Cutting a C₁₃H₇ anion with three pentagons and one hexagon into fragments: lower bounds in the Hubbard model

The neutral parent is C₁₃H₇, with the SMILES [CH]1C2=C3C(=Cc4cccc1c43)C=C2. Its 13 carbons, numbered in that order, have one π orbital each, and the 16 bonds are 1–2–…–11, 12–13, 1–10, 2–13, 3–11, 4–12 and 6–11. The Hamiltonian is H = −t Σ hᵢⱼ + U Σ nᵢ↑nᵢ↓, where hᵢⱼ = Σσ (c†ᵢσ cⱼσ + h.c.) hops along a bond. Here t = 1 and U = 8, so energies are in units of t.

We bound E₀, the lowest energy of this finite lattice model with 14 π electrons, using interacting pieces of at most six atoms.

Bounds are rounded outwards (lower ones down, upper ones up). Gaps and percentages come from the printed numbers.

From above, the best determinant found, with Sᶻ = 1, gives 3.129 and a matrix-product state of bond dimension 200 gives E₀ ≤ 1.076, with a hopping energy of −10.9. For a lower bound, put xᵢ = nᵢ − 1 and qᵢ = xᵢ²/2. Since Σxᵢ = 1, the on-site terms equal 8Σqᵢ + 4, and any multiple μ(Σxᵢ − 1) can be subtracted. If H is cut into pieces, E₀ is at least the sum of their lowest eigenvalues, each taken over all electron numbers N and spins S (Anderson's bound).

Start with the bonds. Each term is shared equally among those of the 16 pieces that contain it. Here μ = 3.6, which leaves a constant of 7.6. Like pieces share a row.

piece | how many | N, S | energy ≥
−h₁₂ + 4q₁ + (8/3)q₂ − 1.8x₁ − 1.2x₂ | 8 | 2, 0 | −0.953
−h₂₃ + (8/3)(q₂ + q₃) − 1.2(x₂ + x₃) | 5 | 2, 0 | −1.071
−h₇₈ + 4(q₇ + q₈) − 1.8(x₇ + x₈) | 3 | 2, 0 | −0.829

So E₀ ≥ 7.6 − 8×0.953 − 5×1.071 − 3×0.829 = −7.866. The pieces' ground states disagree: ⟨q₇⟩ is 0.073 in {7, 8} but 0.094 in {6, 7} (the symmetry-averaged trial state has 0.055). Moving a little of a term to the piece where it contributes the higher energy raises the sum.

The next table tunes the shares, then adds a free-electron piece that spans the whole graph (its minimum is −Σ|one-electron levels|), and then lets overlapping pieces trade terms Sᵢ·Sⱼ, xᵢxⱼ and longer hops that cancel in the sum. Each entry has its own tuned μ.

pieces | how many | atoms in each | equal | tuned | free piece | trades | gap/hopping energy | seconds
bonds | 16 | 2 | −7.81 | −7.69 | −5.75 | −5.75 | 63% | 1.9
stars (an atom and its neighbours) | 13 | 3–4 | −1.89 | −0.89 | −0.89 | −0.85 | 18% | 4.2
connected triples | 25 | 3 | −3.13 | −2.51 | −2.51 | −2.40 | 32% | 7.2
pentagons and hexagons | 4 | 5–6 | −0.78 | −0.54 | −0.54 | −0.53 | 15% | 7.4
connected sets of four | 45 | 4 | −2.70 | −0.73 | −0.73 | −0.48 | 14% | 30
bonds with all their neighbours | 16 | 4–6 | −1.52 | −0.27 | −0.27 | 0.00 | 9.9% | 49

For the bonds with all their neighbours, the three steps remove 48%, 0% and 10% of the equal shares' gap. The connected sets of four end above the pentagons and hexagons, although the latter have up to six atoms.

Here is a whole certificate on the bonds with all their neighbours, with the shares from the column “tuned” rounded. Here μ = 2.3, which leaves a constant of 6.3. Four pieces are left with no terms. Copies are images under the symmetry (1↔5, 2↔4, 6↔10, 7↔9, 12↔13). A piece's slack is its mean in the symmetry-averaged trial state less its bound.

piece | copies | N, S | energy ≥ | slack
−0.25(h₁₂ + h₃,₁₁) − 0.4h₂₃ − 0.2(h₂,₁₃ + h₃₄) + 0.85q₁ + 2.35q₂ + 2.45q₃ + 0.4q₄ + 0.65q₁₁ + 0.6q₁₃ − 0.3x₁ − 0.65x₂ − 0.7x₃ − 0.1x₄ − 0.2(x₁₁ + x₁₃) | 2 | 7, 1/2 | −0.556 | 0.112
−0.5(h₁₂ + h₁₂,₁₃) − 0.4h₂₃ − 0.8h₂,₁₃ + 1.95q₁ + 4.75q₂ + 0.9q₃ + 1.75q₁₂ + 5.65q₁₃ − 0.6x₁ − 1.3x₂ − 0.25x₃ − 0.7x₁₂ − 1.4x₁₃ | 2 | 5, 1/2 | −0.882 | 0.178
−0.25h₁₂ − 0.6h₁,₁₀ − 0.35h₉,₁₀ − 0.3h₁₀,₁₁ + 3.75q₁ + 0.5q₂ + 1.25q₉ + 3.65q₁₀ + 0.65q₁₁ − 0.95(x₁ + x₁₀) − 0.25x₂ − 0.35x₉ − 0.2x₁₁ | 2 | 6, 1 | −0.616 | 0.161
−0.35h₁,₁₀ − 0.25h₃,₁₁ − 0.2h₆,₁₁ − 0.3h₉,₁₀ − 0.45h₁₀,₁₁ + 1.25q₁ + 0.65q₃ + 0.35q₆ + 1.1q₉ + 3.05q₁₀ + 2.6q₁₁ − 0.4x₁ − 0.2x₃ − 0.1x₆ − 0.35x₉ − 0.9x₁₀ − 0.7x₁₁ | 2 | 6, 0 | −0.646 | 0.152
−0.05(h₁,₁₀ + h₈₉ + h₁₀,₁₁) − 0.1h₉,₁₀ + 0.2q₁ + 0.1(q₈ + q₁₁) + 0.5(q₉ + q₁₀) − 0.05(x₁ + x₈ + x₁₁) − 0.15(x₉ + x₁₀) | 2 | 6, 0 | −0.134 | 0.038
−0.25h₆₇ − 0.55h₇₈ − 0.4h₈₉ + 0.45q₆ + 3.7q₇ + 3.9q₈ + 1.45q₉ − 0.2x₆ − 0.9x₇ − 1.1x₈ − 0.55x₉ | 2 | 4, 0 | −0.505 | 0.087

So E₀ ≥ 6.3 − 2×0.556 − 2×0.882 − 2×0.616 − 2×0.646 − 2×0.134 − 2×0.505 = −0.378. The slacks of all copies add up to 1.456, which is this certificate's gap up to rounding, and 24% of that lies in the piece on {1, 2, 3, 12, 13} and its image. The best entry in the table of all the cuts gives 0.00 ≤ E₀ ≤ 1.076.